Intermediate Hamiltonians for a hollow Gaussian well

In the continuum in three dimensions, H = −∇² + V(r) (ħ = 1, mass ½), with V(r) = −6r²e^(−r²). Bound the lowest level E with ℓ = 0, by splitting off a solvable Coulomb Hamiltonian H₀ and projecting the rest on N functions. Errors, in brackets, are relative to the binding energy.

Bounds are rounded outwards (lower ones down, upper ones up), and the Sturmians' κ and Z in the safe direction. Errors come from the printed numbers.

Write H = H₀ + W with W > 0. By Cauchy–Schwarz, W ≥ Σ|i⟩(B⁻¹)ᵢⱼ⟨j| for any N functions, where Bᵢⱼ = ⟨i|1/W|j⟩. Bazley takes H₀'s lowest eigenstates, so the levels are bounded below by those of an N×N matrix, but capped at the first level of H₀ that is left out. Ritz's upper bound uses ⟨i|W|j⟩ in place of B⁻¹. Integrals and eigenvalues are enclosed in interval arithmetic, and errors are measured from the middle of a validated node count's interval. The tables give that matrix's lowest eigenvalue, the cap, and the resulting bounds.

For ℓ = 0, −0.44177 < E < −0.44176. The base potential −2.7/r leaves W = 2.7/r − 6r²e^(−r²). H₀'s levels begin −1.8225, −0.455625 and −0.2025, and its first two reduced radial functions are r e^(−27r/20) and (1 − 27r/40)r e^(−27r/40). In the first, ⟨1/W⟩ ≈ 1.633648, whose inverse 0.612127 replaces ⟨W⟩ ≈ 2.23519. For N = 2, with normalized functions, B ≈ [[1.633648, −0.02112886], [−0.02112886, 1.689090]] and B⁻¹ ≈ [[0.612226, 0.00765835], [0.00765835, 0.592131]].
N | matrix's lowest | cap | lower | Ritz
1 | −1.2104 | −0.455625 | −1.211 (174%) | 0.413 (193%)
2 | −1.2103 | −0.2025 | −1.211 (174%) | −0.117 (74%)
3 | −1.2103 | −729/6400 | −1.211 (174%) | −0.123 (72%)
4 | −1.2103 | −0.0729 | −1.211 (174%) | −0.126 (71%)
6 | −1.2102 | −729/19600 | −1.211 (174%) | −0.128 (71%)

The deeper base −7.9/r, tuned for N = 6, has the levels −15.6025, −3.900625 and −6241/3600. In its lowest state, ⟨1/W⟩ ≈ 0.0532819, whose inverse 18.7681 replaces ⟨W⟩ ≈ 30.4362. For N = 2, with normalized functions, B ≈ [[0.0532819, −0.0255256], [−0.0255256, 0.238096]] and B⁻¹ ≈ [[19.7842, 2.12101], [2.12101, 4.42737]].
N | matrix's lowest | cap | lower | Ritz
1 | 3.166 | −3.900625 | −3.91 (785%) | 14.9 (3470%)
2 | −0.44548 | −6241/3600 | −1.74 (294%) | −0.385 (13%)
3 | −0.4643 | −6241/6400 | −0.976 (121%) | −0.429 (2.9%)
4 | −0.4644 | −0.6241 | −0.625 (41%) | −0.429 (2.9%)
6 | −0.4644 | −0.318418 | −0.465 (5.3%) | −0.429 (2.9%)
The cap sets the lower bound on E at N = 1, 2, 3 and 4.

Bound Coulomb states are not complete, but the Sturmians Sₙ, which are r e^(−κr) times Laguerre polynomials orthonormal in the weight 1/r, are. With a base −Z/r, they make H₀ + κ² diagonal, with entries 2κ(n + 1) − Z for n = 0, 1, …. Projecting W on Sₙ/r then proves E ≥ −κ² if that diagonal plus B⁻¹ is positive, and no omitted entry is negative. Any Z ≥ 2.5 keeps W positive, and Z is taken about as large as the omitted entries allow. The Ritz column uses its own κ, at which −κ² is its result. For N = 1, κ = 0.817 and Z = 3.26 give the entries −1.626 and 0.008, and B⁻¹ ≈ 1.62718 lifts the first to 0.0012. For N = 2, κ = 0.732 and Z = 4.3 give the entries −2.836, −1.372 and 0.092. Then B ≈ [[0.35174942, 0.019957474], [0.019957474, 0.25322453]], and the sum [[0.0197027, −0.225068], [−0.225068, 2.59480]] has determinant 0.00047.
N | κ | Z | lower | Sturmian Ritz | time
1 | 0.817 | 3.26 | −0.668 (51%) | −0.232 (47%) | 80 ms
2 | 0.732 | 4.3 | −0.536 (21%) | −0.344 (22%) | 0.2 s
3 | 0.695 | 5.5 | −0.484 (9.6%) | −0.346 (22%) | 0.3 s
4 | 0.681 | 6.7 | −0.464 (5.0%) | −0.379 (14%) | 0.4 s
6 | 0.671 | 9.3 | −0.4503 (1.9%) | −0.428 (3.1%) | 0.7 s
From below, four Sturmians beat the best result with six bound states.